One electron on the bare nuclei of C₃H₆FN (SMILES C=C(F)NC)

The 11 nuclei of C₃H₆FN are fixed by this idealized Z-matrix, in bohr and degrees:
C1
C2 C1 2.5
F3 C2 2.55 C1 117
N4 C2 2.6 C1 125 F3 180
C5 N4 2.75 C2 123 C1 −165
H6 C1 2.05 C2 122 F3 180
H7 C1 2.05 C2 120 F3 0
H8 N4 1.9 C2 114 C1 −15
H9 C5 2.05 N4 111 C2 70
H10 C5 2.05 N4 110 C2 −170
H11 C5 2.05 N4 111 C2 −55
One nonrelativistic electron in ℝ³ has H = −½Δ − Σ Zᵢ/rᵢ in atomic units. We enclose the deepest levels of this ion, C₃H₆FN³⁹⁺.

Bounds are rounded outwards (lower ones down, upper ones up). Percentages come from the printed numbers.

Near a nucleus Z, the other 10 attract by Φ + U₁ + U₂ + …, where the multipole Uₗ has the angular mean square (Mₗrˡ)²/(2l+1), so M₁ is the field. Its 1s level should be near e = −Z²/2 − Φ. Distances are shown rounded, but all sums use them unrounded.
C1: Φ = 6/2.5 + 9/4.31 + 7/4.52 + 6/7.02 + 2×1/2.05 + 1/4.84 + 1/7.63 + 1/8.47 + 1/7.73 ≈ 8.453, so e ≈ −26.453. The fields, 0.96 from C2, 0.49 from F3, 0.34 from N4, 0.24 from H6 and 6 more, combine to M₁ = 1.62; M₂ = 0.534 and M₃ = 0.226.
C2: Φ = 6/2.5 + 9/2.55 + 7/2.6 + 6/4.70 + 1/3.99 + 1/3.95 + 1/3.79 + 1/5.44 + 1/6.36 + 1/5.26 ≈ 11.197, so e ≈ −29.197. The fields, 1.4 from F3, 1.0 from N4, 0.96 from C1, 0.27 from C5 and 6 more, combine to M₁ = 0.514; M₂ = 0.722 and M₃ = 0.412.
F3: Φ = 6/4.31 + 6/2.55 + 7/4.41 + 6/5.33 + 1/6.21 + 1/4.71 + 1/6.04 + 1/5.78 + 1/7.28 + 1/5.06 ≈ 7.505, so e ≈ −48.005. The fields, 0.92 from C2, 0.36 from N4, 0.32 from C1, 0.21 from C5 and 6 more, combine to M₁ = 1.72; M₂ = 0.458 and M₃ = 0.150.
N4: Φ = 6/4.52 + 6/2.6 + 9/4.41 + 6/2.75 + 1/5.09 + 1/6.36 + 1/1.9 + 2×1/3.98 + 1/3.95 ≈ 9.491, so e ≈ −33.991. The fields, 0.89 from C2, 0.79 from C5, 0.46 from F3, 0.29 from C1 and 6 more, combine to M₁ = 1.16; M₂ = 0.525 and M₃ = 0.257.
C5: Φ = 6/7.02 + 6/4.70 + 9/5.33 + 7/2.75 + 1/7.79 + 1/8.63 + 1/3.97 + 3×1/2.05 ≈ 8.325, so e ≈ −26.325. The fields, 0.93 from N4, 0.32 from F3, 0.27 from C2, 0.24 from H9 and 6 more, combine to M₁ = 1.35; M₂ = 0.310 and M₃ = 0.226.

Cutting space into disjoint balls and their exterior, with Neumann conditions, lowers every level. For a nucleus alone in a ball of radius d, the slopes of hydrogen's regular s and p solutions at Zd give floors, in units of Z²: F (d = 1.1) has its first two levels above −0.501×81 and −0.142×81; N (d = 0.8) has its first two levels above −0.503×49 and −0.181×49; C (d = 0.8) has its first two levels above −0.509×36 and −0.193×36; H (d = 0.6) has no level under −2.557. In C2's ball the others attract by at most Σ Z/(distance − 0.8) ≈ 6/1.7 + 9/1.75 + 7/1.8 + 6/3.90 + 1/3.19 + 1/3.15 + 1/2.99 + 1/4.64 + 1/5.56 + 1/4.46, which rounds up to 15.7. The exterior's potential is harmonic, so it is lowest on some ball's surface. For each ball, here are that attraction, the floors under its first two levels, and the floor under the potential on its surface.
ball | others | first | second | surface
C1 | 11.3 | −29.7 | −18.3 | −18.8
C2 | 15.7 | −34.1 | −22.7 | −23.2
F3 | 10.9 | −51.5 | −22.5 | −19.1
N4 | 12.8 | −37.5 | −21.7 | −21.6
C5 | 11.1 | −29.5 | −18.1 | −18.6
H8 (the worst H) | 13.3 | −15.9 | – | −15.0
So at most 5 levels lie under ρ = −23.2, set by C2's surface, and the ground energy is at least −51.5, against −800 for the united atom.

With that count, Temple's lower bound lies about σ²/(−23.2 − e) under the energy of a trial function with variance σ². A plain 1s has σ² ≈ M₁²/Z² + 9M₂²/2Z⁴ + 45M₃²/Z⁶. The factor 1 + Σ Uₗ(1/(lZ²) + r/((l+1)Z)), over l ≤ L, cancels those multipoles and gains about 9M₁²/4Z⁴ + 15M₂²/2Z⁶ + 525M₃²/8Z⁸.
C1: σ² ≈ 1.62²/36 + 0.534²/288 + 0.226²/1037 ≈ 0.074, and with every remainder bounded it is at most 0.075, costing 0.075/3.25 = 0.023. Polarizing gains 0.0046 + 4.6×10⁻⁵ + 2.0×10⁻⁶, and leaves σ² ≤ 0.0018, 0.00030, 0.00022 for L = 1, 2, 3.
C2: σ² ≈ 0.514²/36 + 0.722²/288 + 0.412²/1037 ≈ 0.0093, and with every remainder bounded it is at most 0.0095, costing 0.0095/6.00 = 0.0016. Polarizing gains 0.00046 + 8.4×10⁻⁵ + 6.6×10⁻⁶, and leaves σ² ≤ 0.0022, 0.00022, 2.1×10⁻⁵ for L = 1, 2, 3.
F3: σ² ≈ 1.72²/81 + 0.458²/1458 + 0.150²/11810 ≈ 0.037, and with every remainder bounded it is at most 0.037, costing 0.037/24.8 = 0.0015. Polarizing gains 0.0010 + 3.0×10⁻⁶ + 3.4×10⁻⁸, and leaves σ² ≤ 0.00020, 1.1×10⁻⁵, 8.0×10⁻⁶ for L = 1, 2, 3.
N4: σ² ≈ 1.16²/49 + 0.525²/534 + 0.257²/2614 ≈ 0.028, and with every remainder bounded it is at most 0.029, costing 0.029/10.8 = 0.0027. Polarizing gains 0.0013 + 1.8×10⁻⁵ + 7.5×10⁻⁷, and leaves σ² ≤ 0.00061, 4.8×10⁻⁵, 1.7×10⁻⁵ for L = 1, 2, 3.
C5: σ² ≈ 1.35²/36 + 0.310²/288 + 0.226²/1037 ≈ 0.051, and with every remainder bounded it is at most 0.052, costing 0.052/3.13 = 0.017. Polarizing gains 0.0032 + 1.5×10⁻⁵ + 2.0×10⁻⁶, and leaves σ² ≤ 0.00075, 0.00018, 0.00012 for L = 1, 2, 3.

Lehmann's method treats the 5 functions together: if (H−λ)(H−ρ) is negative on the span of m of them, m levels lie between λ and ρ. Terms between sites are bounded by Cauchy–Schwarz. This and Ritz's upper bounds take 0.6 s of interval arithmetic. The table has each level's enclosure without polarization, its widths before rounding as L grows, and the best enclosure.
level | near | L=0 | widths at L=1, 2, 3 | best | width/Φ
1 | F3 | [−48.0067, −48.0051] | 8×10⁻⁶, 4×10⁻⁷, 3×10⁻⁷ | [−48.0061577, −48.0061573] | 5×10⁻⁶%
2 | N4 | [−33.9932, −33.9905] | 6×10⁻⁵, 4×10⁻⁶, 1×10⁻⁶ | [−33.991856, −33.991853] | 3×10⁻⁵%
3 | C2 | [−29.1986, −29.1969] | 0.0004, 4×10⁻⁵, 4×10⁻⁶ | [−29.197498, −29.197493] | 4×10⁻⁵%
4 | C1 | [−26.476, −26.453] | 0.0005, 9×10⁻⁵, 6×10⁻⁵ | [−26.45781, −26.45773] | 0.0009%
5 | C5 | [−26.342, −26.324] | 0.0002, 5×10⁻⁵, 3×10⁻⁵ | [−26.32805, −26.32800] | 0.0006%

The C levels spread over at least 2.86, from C2 up to C5. To more digits C1's e is in [−26.4531123, −26.4531122], so level 4 lies between 0.00461 and 0.00470 below it. The balls' −51.5 was 7.3% too low.